Foreseeing from small pieces where a 2-RDM bound needs help: 8 electrons in 7 orbitals of fulminic acid with its C–N–O angle at 160°

Fulminic acid (CHNO, SMILES C#[N+][O-]), with its C–N–O angle set to 160°. It lies in the xy plane. Bond lengths in Å: C–N 1.15; N–O 1.18. We keep 8 electrons in 7 localized RHF/6-31G* orbitals, and freeze the other 14. Filled in the mean field: 1 = σ(C–N), 2 = π(C–N), 3 = πz(C–N), 4 = p(O). Empty: 5 = π*(C–N), 6 = πz*(C–N–O), 7 = σ*(C–N).

H = Σ h_pq E_pq + ½ Σ (pq|rs)(E_pq E_rs − δ_qr E_ps), where E_pq = a_p†a_q + b_p†b_q, and a and b annihilate up and down electrons. Our bounds are for this finite model, defined by these rounded integrals, with h_pq = h_qp, (pq|rs) = (qp|rs) = (rs|pq) and all others zero. Repulsion integrals under 10 were replaced by their mean field. All energies are in millihartree.
h11 = −5058, h22 = −3893, h33 = −3867, h44 = −3138, h55 = −3349, h66 = −3408, h77 = −3233, h12 = −11, h14 = −26, h15 = 30, h17 = 308, h24 = −180, h25 = 396, h36 = 392, h45 = 204, h47 = 58, h57 = −14
(11|11) = 851, (11|22) = 615, (11|33) = 613, (11|44) = 330, (11|55) = 558, (11|66) = 559, (11|77) = 775, (22|22) = 551, (22|33) = 502, (22|44) = 331, (22|55) = 517, (22|66) = 482, (22|77) = 594, (33|33) = 545, (33|44) = 318, (33|55) = 479, (33|66) = 515, (33|77) = 594, (44|44) = 695, (44|55) = 378, (44|66) = 374, (44|77) = 328, (55|55) = 521, (55|66) = 483, (55|77) = 567, (66|66) = 523, (66|77) = 566, (77|77) = 766
(12|12) = 92, (13|13) = 91, (15|15) = 31, (16|16) = 31, (17|17) = 152, (23|23) = 23, (24|24) = 19, (25|25) = 144, (26|26) = 15, (27|27) = 39, (35|35) = 14, (36|36) = 143, (37|37) = 39, (45|45) = 73, (56|56) = 19, (57|57) = 49, (67|67) = 47
(11|12) = 11, (11|15) = −11, (11|17) = −69, (11|25) = −62, (11|36) = −63, (11|45) = −72, (11|47) = −14, (11|57) = −10, (22|17) = −43, (22|25) = −57, (22|36) = −48, (22|45) = −63, (22|47) = −12, (33|17) = −36, (33|25) = −40, (33|36) = −45, (33|45) = −55, (33|47) = −11, (44|17) = −41, (44|24) = 40, (44|25) = −70, (44|36) = −71, (44|45) = 132, (44|47) = 16, (44|57) = 22, (55|17) = −30, (55|25) = −36, (55|36) = −32, (55|45) = −44, (66|17) = −38, (66|25) = −41, (66|36) = −45, (66|45) = −32, (77|12) = 14, (77|15) = −12, (77|17) = −45, (77|25) = −36, (77|36) = −37, (77|45) = −77, (77|47) = −14
(12|15) = −15, (12|25) = 18, (12|36) = 11, (12|47) = −14, (12|57) = 58, (13|16) = −16, (13|67) = 60, (15|25) = −11, (15|27) = 31, (16|37) = 32, (17|24) = −34, (17|25) = 112, (17|36) = 113, (17|57) = −10, (23|56) = 18, (24|25) = −46, (24|36) = −38, (24|45) = 11, (25|36) = 114, (25|45) = −15, (26|35) = 14, (36|45) = −15, (45|47) = 11, (47|57) = −11

We want to raise a lower bound on the energy E of the lowest singlet. In a large molecule, trying every condition would be too slow. Can small pieces of it, as in the method of increments, tell us which to add? The variational 2-RDM (two-electron reduced density matrix) lower bound, or bootstrap, is a semidefinite program. Its unknowns are the one- and two-body moments (expectation values), and it minimizes ⟨H⟩ under conditions that the true state meets. The moments that it finds, the minimizer, need not be those of any state. They can be taken real, and averaged over spin rotations and the changes of orbitals' signs that leave H unchanged. We start with the sum rules ⟨N⟩ = 8, ⟨E_pq N⟩ = 8⟨E_pq⟩ and ⟨S²⟩ = 0, and with ⟨O†O⟩ ≥ 0 for every O that removes two electrons (the P condition), adds two (Q) or moves one (G). At each step we try several further conditions, and keep the cheapest that gains at least nine tenths as much as the best.

For orbital 1, say, α1 = a1†a1, β1 = b1†b1, α1′ = 1 − α1, n1 = E11, m1 = 2 − n1, and z1 and d1 project on zero and double occupation. A configuration lists the number of electrons in each orbital. The upper bound comes from a trial state, here the lowest singlet eigenvector, at −18984.901. Its main configurations, with their weights rounded down, are 2222000 93.8%, 2112110 1.6%, 2022200 1.3%, 2202020 1.1%, 1212011 0.39%, 1122101 0.37%. Numbers are computed in floating point unless they are called proved. Proved bounds are rounded outwards. Unproved energies and gains can be off by 1 in their last digit, as we round them so that they add up. Working uses the printed numbers, an expectation value given without working uses the unrounded moments, and a 0 may be a small number rounded.

We group each empty orbital with the filled one with which it has the largest exchange integral (pq|pq), which gives {1,7}, {2,5}, {3,6} and {4}. A piece is a few of these groups, with the other orbitals frozen at their mean-field occupations. P, Q and G are exact for two electrons or two holes, so the error starts with pairs of groups. We compare them with the lowest singlet of each such piece that has two to four empty orbitals.
piece | filled orbitals | largest integral that excites both | gap
{1,2,5,7} | σ(C–N) and π(C–N) | (17|25) = 112 | 0.660
{1,3,6,7} | σ(C–N) and πz(C–N) | (17|36) = 113 | 0.606
{2,3,5,6} | π(C–N) and πz(C–N) | (25|36) = 114 | 1.666
If these errors simply added, the whole bound's would be 2.932.

Step 1. P, Q and G give −18991.311, which leaves a gap of 6.410. We show a few of the moments, rounded, in units of 10⁻⁴. We mostly pick ones that differ a lot from the trial state's, or that a test below depends on.
moment | meaning | trial state | minimizer
m1m4 | holes in σ(C–N) times holes in p(O) | 2 | 52
m1n7 | holes in σ(C–N) times electrons in σ*(C–N) | 146 | 186
m2n5 | holes in π(C–N) times electrons in π*(C–N) | 864 | 978
m4n5 | holes in p(O) times electrons in π*(C–N) | 220 | 344
m4n6 | holes in p(O) times electrons in πz*(C–N–O) | 20 | 265
n5n6 | electrons in π*(C–N) times electrons in πz*(C–N–O) | 227 | 448
E52E63 | electrons from π(C–N) to π*(C–N) and from πz(C–N) to πz*(C–N–O) | −2427 | −2687
Against the trial state, the minimizer changes the terms of H that move no electrons by +10.37. Among the others, it saves most on moving two electrons from π(C–N) and πz(C–N) to π*(C–N) and πz*(C–N–O) (−5.68), then a pair from p(O) to π*(C–N) (−2.28), then two electrons from σ(C–N) and πz(C–N) to πz*(C–N–O) and σ*(C–N) (−1.81).
With K = n5 + n6 + n7 electrons excited, ⟨K(K − 1)⟩/⟨K⟩ would be 1 for double excitations alone. It is 1.12 in the trial state and 1.57 in the minimizer, whose excitations come in larger bunches.

To find the numbered tests, we scan thousands of simple inequalities at the minimizer, and pick a few that it breaks, favouring short ones with a large estimated gain.

(1) X = m2 + m4 − n5, or 4 less the electrons in π(C–N), p(O) and π*(C–N), takes integer values, so X² ≥ X.
⟨X⟩ = ⟨m2 + m4 − n5⟩ = 592 + 184 − 722 = 54
⟨X²⟩ = ⟨m2 + m4 + n5 + 2 z2 + 2 z4 + 2 d5 + 2 m2m4 − 2 m2n5 − 2 m4n5⟩ = 592 + 184 + 722 + 2(163) + 2(62) + 2(259) + 2(101) − 2(978) − 2(344) = 24
⟨½X(X − 1)⟩ = ½(24) − ½(54) = −15, which is impossible. The trial state gives 13.

(2) X = β4′ + α7 + β7 − α1′ − β1′ takes integer values, so X(X − 1) ≥ 0.
⟨½X(X − 1)⟩ = ⟨α1′ + β1′ + α1′β1′ − α1′β4′ − β1′β4′ − α1′α7 − β1′α7 − α1′β7 − β1′β7 + β4′α7 + β4′β7 + α7β7⟩ = 66 + 66 + 35 − 13 − 13 − 59 − 34 − 34 − 59 + 3 + 3 + 30 = −9, which is impossible. The trial state gives 11.9.

Erdahl's T1 condition is ⟨O†O + OO†⟩ ≥ 0 for any sum O of products of three annihilators. The three-body terms cancel. T2 is like T1, but for products of a creator followed by two annihilators. Braces limit O to some orbitals. Doublet or quartet limits O to that spin. We can ask that a few orbitals have a positive reduced density matrix, with only the electron numbers and spins that the other orbitals can complete. Its higher moments are new unknowns, shared with any other condition on those orbitals.
A condition's cost is its number of Lagrange multipliers: one for an equation or inequality, and r(r + 1)/2 for each spin block with r rows, which makes 3724 for P, Q and G. Its gain is the rise in the bound when we add it and solve again. Its gain in its piece is defined in the same way, for the piece made of its own orbitals, with the conditions kept so far that lie there.
condition | cost | gain in its piece | gain
T1 on {1,2,5,7} | 220 | 0.543 | 0.118
quartet T2 on {1,2,5,7} | 300 | 0.543 | 0.033
quartet T2 on {1,3,6,7} | 300 | 0.490 | 0.072
quartet T2 on {2,3,5,6} | 300 | 0.408 | 0.160
density matrix of {1,3,6,7} | 902 | 0.606 | 0.706
density matrix of {2,3,5,6} | 902 | 1.666 | 0.485
We keep the density matrix of {1,3,6,7}, and the gap falls to 5.704.

Step 2.
moment | meaning | trial state | minimizer
d5 | π*(C–N) doubly occupied | 220 | 263
m3m4 | holes in πz(C–N) times holes in p(O) | 20 | 176
m4n6 | holes in p(O) times electrons in πz*(C–N–O) | 20 | 263
n5n6 | electrons in π*(C–N) times electrons in πz*(C–N–O) | 227 | 446
E62E53 | electrons from π(C–N) to πz*(C–N–O) and from πz(C–N) to π*(C–N) | 453 | 649
⟨K(K − 1)⟩/⟨K⟩ is 1.52, against 1.12 in the trial state.

The negative eigenvalues of the whole T1 matrix, over spin orbitals, add up to −808 in those units, with most weight on products of the orbitals 456 (10%), 466 (8%), 235 (7%) and 157 (5%). Those of T2 add up to −5243, led by 3†46 (5%), 2†46 (4%), 6†25 (3%) and 5†25 (2%).

(3) This tests the amplitude for moving two electrons from πz(C–N) and π*(C–N) to π(C–N) and πz*(C–N–O) with the T2 operators u = b5†a3a5, v = b5†a2a6 and w = b7†a3a7, writing (u,v) for ⟨u†v + vu†⟩.
(u,u) = ⟨α3α5β5′ + α3′α5′β5⟩ = ⟨α5 − α3′α5 + α3′β5 − α5β5⟩ = 355 − 78 + 110 − 263 = 124
(v,v) = ⟨α2β5′α6 + α2′β5α6′⟩ = ⟨α6 + α2′β5 − α2′α6 − β5α6⟩ = 293 + 194 − 58 − 127 = 302
(w,w) = ⟨α3α7β7′ + α3′α7′β7⟩ = ⟨α7 − α3′α7 + α3′β7 − α7β7⟩ = 69 − 13 + 22 − 26 = 52
(u,v) = ⟨a2†a6†a5a3⟩ = −201
(u,w) = ⟨−a5†b7†b5a7⟩ = −16
(v,w) = 0
For O = 3u + 2v + w, (O,O) = 9(124) + 4(302) + 52 + 12(−201) + 6(−16) + 4(0) = −132, which is impossible. The trial state gives 105.

T2′ extends T2 by letting each of its two squares add its own single annihilators, on any of the same orbitals, to O.
condition | cost | gain in its piece | gain
T1 on {1,2,5,7} | 220 | 0.543 | 0.234
T1 on {2,3,5,6} | 220 | 0.408 | 0.017
quartet T2 on {1,3,6,7} | 300 | 0.000 | 0.000
density matrix of {2,3,5,6} | 902 | 1.666 | 0.605
T1 on {1,2,3,5,6,7} | 2695 | 0.965 | 0.916
T2′ on {1,2,5,7} | 2928 | 0.660 | 0.284
The last addition has raised the gain of T1 on {1,2,5,7} from 0.118 to 0.234. We keep T1 on {1,2,3,5,6,7}, and the gap falls to 4.788.

Step 3.
moment | meaning | trial state | minimizer
m2m4 | holes in π(C–N) times holes in p(O) | 31 | 108
m3m4 | holes in πz(C–N) times holes in p(O) | 20 | 126
m4n6 | holes in p(O) times electrons in πz*(C–N–O) | 20 | 219
E63² | a pair from πz(C–N) to πz*(C–N–O) | −2230 | −2361
E52E63 | electrons from π(C–N) to π*(C–N) and from πz(C–N) to πz*(C–N–O) | −2427 | −2619
⟨K(K − 1)⟩/⟨K⟩ is 1.40, against 1.12 in the trial state.

(4) This tests the amplitude for moving two electrons from π(C–N) and πz(C–N) to π*(C–N) and πz*(C–N–O) with the T2 operators u = b2†a4a6, v = b4†a2a6 and w = b5†a3a4.
(u,u) = ⟨β2′α4α6 + β2α4′α6′⟩ = ⟨α4′ − β2′α4′ + β2′α6 − α4′α6⟩ = 88 − 38 + 73 − 54 = 69
(v,v) = ⟨α2β4′α6 + α2′β4α6′⟩ = ⟨α2′ − α2′β4′ − α2′α6 + β4′α6⟩ = 286 − 38 − 46 + 55 = 257
(w,w) = ⟨α3α4β5′ + α3′α4′β5⟩ = ⟨1 − α3′ − α4′ − β5 + α3′α4′ + α3′β5 + α4′β5⟩ = 10000 − 267 − 88 − 350 + 28 + 91 + 76 = 9490
(u,v) = ⟨−a4†b4†b2a2⟩ = −89
(u,w) = ⟨a6†b5†b2a3⟩ = −780
(v,w) = 0
For O = 12u + 4v + w, (O,O) = 144(69) + 16(257) + 9490 + 96(−89) + 24(−780) + 8(0) = −3726, which is impossible. The trial state gives 3462.

From here on, if no candidate gains much, we also try T2′ on one or two pieces of three groups, which we pick by an estimate on the whole molecule.
condition | cost | gain in its piece | gain
T1 on {2,3,5,6} | 220 | 0.408 | 0.000
quartet T2 on {1,2,5,7} | 300 | 0.543 | 0.000
T1 on {1,3,4,6,7} | 875 | 0.000 | 0.001
density matrix of {2,3,5,6} | 902 | 1.666 | 0.485
T2′ on {1,3,6,7} | 2928 | 0.000 | 0.000
quartet T2 on {1,2,3,5,6,7} | 4095 | 0.116 | 0.790
We keep quartet T2 on {1,2,3,5,6,7}, and the gap falls to 3.998.

Step 4.
moment | meaning | trial state | minimizer
m4 | holes in p(O) | 117 | 159
n6 | electrons in πz*(C–N–O) | 488 | 563
m4n6 | holes in p(O) times electrons in πz*(C–N–O) | 20 | 154
E52E63 | electrons from π(C–N) to π*(C–N) and from πz(C–N) to πz*(C–N–O) | −2427 | −2638
E71E52 | electrons from σ(C–N) to σ*(C–N) and from π(C–N) to π*(C–N) | −1113 | −1195
Against the trial state, the minimizer changes the terms of H that move no electrons by +7.21. Among the others, it saves most on moving two electrons from π(C–N) and πz(C–N) to π*(C–N) and πz*(C–N–O) (−4.57), then two electrons from σ(C–N) and π(C–N) to π*(C–N) and σ*(C–N) (−1.97).

The negative eigenvalues of T1 add up to −337, led by 456 (25%), 255 (7%), 467 (6%) and 155 (5%). Those of T2 add up to −2298, led by 2†46 (5%), 3†46 (4%), 4†25 (3%) and 3†45 (3%).

condition | cost | gain in its piece | gain
T1 on {1,3,6,7} | 220 | 0.000 | 0.000
quartet T2 on {1,2,5,7} | 300 | 0.543 | 0.000
T1 on {1,2,4,5,7} | 875 | 0.873 | 0.378
density matrix of {2,3,5,6} | 902 | 1.666 | 0.166
T2′ on {2,3,5,6} | 2928 | 1.207 | 0.022
T2′ on {2,3,4,5,6} | 10455 | 2.881 | 0.775
T2′ on {1,2,3,5,6,7} | 30201 | 1.416 | 1.568
We keep T2′ on {1,2,3,5,6,7}, and the gap falls to 2.430.

Step 5.
moment | meaning | trial state | minimizer
m4 | holes in p(O) | 117 | 156
n5 | electrons in π*(C–N) | 656 | 703
m4n6 | holes in p(O) times electrons in πz*(C–N–O) | 20 | 81
E42 | an electron from π(C–N) to p(O) | 179 | 221
E52E63 | electrons from π(C–N) to π*(C–N) and from πz(C–N) to πz*(C–N–O) | −2427 | −2533

condition | cost | gain in its piece | gain
T1 on {1,3,6,7} | 220 | 0.000 | 0.000
quartet T2 on {1,2,5,7} | 300 | 0.543 | 0.000
quartet T2 on {2,3,5,6} | 300 | 0.408 | 0.000
T1 on {1,2,4,5,7} | 875 | 0.873 | 0.084
quartet T2 on {1,3,4,6,7} | 1275 | 0.000 | 0.000
quartet T2 on {2,3,4,5,6} | 1275 | 1.718 | 0.106
T2′ on {1,2,4,5,7} | 10455 | 1.087 | 0.191
T2′ on {2,3,4,5,6} | 10455 | 2.881 | 0.285
We keep T2′ on {2,3,4,5,6}, and the gap falls to 2.145.

At one of the five steps, a condition with the largest gain in its piece also gained most in the whole. These five additions cost 48348. Leaving out each addition in turn would lose 0.013, 0.000, 0.000, 1.078 and 0.285. So quartet T2 on {1,2,3,5,6,7}, for one, could now be dropped. For comparison, P, Q and G would leave 3.253 with all of T1 at a cost of 6958, or 0.473 with all of T2′ at a cost of 74781.

For the conditions that we kept, the Lagrange multipliers write H as a constant plus terms with nonnegative expectation values (a sum-of-squares certificate, too long to print). Rounding them and the trial state, checking in exact arithmetic and rounding the result outwards proves −18987.047 ≤ E ≤ −18984.900.
Evaluating the certificate in the trial state shows where the remaining gap is, rounded so as to add up: 0.022 in P, 0.174 in Q, 1.020 in G, 0.034 in the density matrix of {1,3,6,7}, 0.633 in T2′ on {1,2,3,5,6,7} and 0.262 in T2′ on {2,3,4,5,6}. The other conditions have under 0.001 each.